Bounding H² instead of H: an Ising–XXZ model on an open chain of three sites

Each site has a spin ½ with Pauli matrices X, Y, Z, and a string is a product of these. Enclose the lowest eigenvalue E₀ of
  (a) H = −2Z₁Z₂ + Z₂Z₃ + 4X₁X₂ + 4Y₁Y₂
  (b) H = 4Z₁Z₂ + 4Z₂Z₃ + 3X₁X₂ + 3Y₁Y₂

Bounds are rounded outwards (lower ones down, upper ones up). Percentages come from the rounded numbers as printed.

(a) A sum Σ aP of mutually anticommuting strings squares to Σ a², so it is at least −√(Σ a²). Splitting the terms into such groups,
  4Y₁Y₂ + Z₂Z₃ ≥ −√(16 + 1) = −√17
  4X₁X₂ − 2Z₁Z₂ ≥ −6 (term by term)
and E₀ ≥ −6 − √17 ≥ −10.1232.

In H², only commuting pairs leave cross terms:
  2(−2Z₁Z₂)(Z₂Z₃) = −4Z₁Z₃
  2(−2Z₁Z₂)(4X₁X₂) = 16Y₁Y₂
  2(−2Z₁Z₂)(4Y₁Y₂) = 16X₁X₂
  2(4X₁X₂)(4Y₁Y₂) = −32Z₁Z₂
So H² = 37 − 4Z₁Z₃ + 16Y₁Y₂ + 16X₁X₂ − 32Z₁Z₂. Shifting H cancels Z₁Z₂: (H − 8)² = 101 − 4Z₁Z₃ − 48Y₁Y₂ − 48X₁X₂ − 16Z₂Z₃.

Grouping again,
  −48X₁X₂ − 16Z₂Z₃ ≤ √(2304 + 256) = 16√10
  −48Y₁Y₂ − 4Z₁Z₃ ≤ √(2304 + 16) = 4√145
Thus (H − 8)² ≤ 101 + 16√10 + 4√145 and E₀ ≥ −6.1338.

Squaring once more helps. B = (H − 8)² − 101 has B² = 4880 − 4480Z₁Z₂, where
  −4480Z₁Z₂ ≤ 4480
so B ≤ 12√65 and E₀ ≥ −6.0623.

For an upper bound, take these blocks side by side (unnormalized, with Z = 1 on ↑):
  6|↑↓⟩ − 7|↓↑⟩ on sites 1 and 2, with ⟨Z₂⟩ = 13/85, ⟨X₁X₂⟩ = ⟨Y₁Y₂⟩ = −84/85, ⟨Z₁Z₂⟩ = −1
  |↓⟩ on site 3, with ⟨Z₃⟩ = −1
A term's mean is the product of its parts' means in the blocks. This gives ⟨H⟩ = −2·(−1) + (13/85)·(−1) + 4·(−84/85) + 4·(−84/85) = −103/17 ≤ −6.0588.

Hence −6.0623 ≤ E₀ ≤ −6.0588, a gap of 0.058% of the trial energy's depth below the spectrum's mean (at 0). Numerically (uncertified) E₀ ≈ −6.06226, so the upper bound has 99% of the slack.

(b) Grouping the terms,
  3Y₁Y₂ + 4Z₂Z₃ ≥ −√(9 + 16) = −5
  3X₁X₂ + 4Z₁Z₂ ≥ −7 (term by term)
and E₀ ≥ −12.

The cross terms are
  2(4Z₁Z₂)(4Z₂Z₃) = 32Z₁Z₃
  2(4Z₁Z₂)(3X₁X₂) = −24Y₁Y₂
  2(4Z₁Z₂)(3Y₁Y₂) = −24X₁X₂
  2(3X₁X₂)(3Y₁Y₂) = −18Z₁Z₂
So H² = 50 + 32Z₁Z₃ − 24Y₁Y₂ − 24X₁X₂ − 18Z₁Z₂.

Grouping again,
  −24Y₁Y₂ + 32Z₁Z₃ ≤ √(576 + 1024) = 40
  −24X₁X₂ − 18Z₁Z₂ ≤ 42 (term by term)
Thus H² ≤ 132 and E₀ ≥ −2√33 ≥ −11.4892.

Squaring once more helps. B = H² − 50 has B² = 2500 − 1152Z₂Z₃ − 1152Z₁Z₂ − 864X₁X₂ − 864Y₁Y₂, where
  −864Y₁Y₂ − 1152Z₂Z₃ ≤ √(746496 + 1327104) = 1440
  −864X₁X₂ − 1152Z₁Z₂ ≤ 2016 (term by term)
so B ≤ 2√1489 and E₀ ≥ −11.2772.

For an upper bound, take these blocks side by side:
  |↑↓⟩ − 2|↓↑⟩ on sites 1 and 2, with ⟨Z₂⟩ = 3/5, ⟨X₁X₂⟩ = ⟨Y₁Y₂⟩ = −4/5, ⟨Z₁Z₂⟩ = −1
  |↓⟩ on site 3, with ⟨Z₃⟩ = −1
This gives ⟨H⟩ = 4·(−1) + 4·(3/5)·(−1) + 3·(−4/5) + 3·(−4/5) = −56/5 = −11.2.

Hence −11.2772 ≤ E₀ ≤ −11.2, a gap of 0.69% of the trial energy's depth below the spectrum's mean (at 0). Numerically E₀ ≈ −11.2111, so the lower bound has 86% of the slack.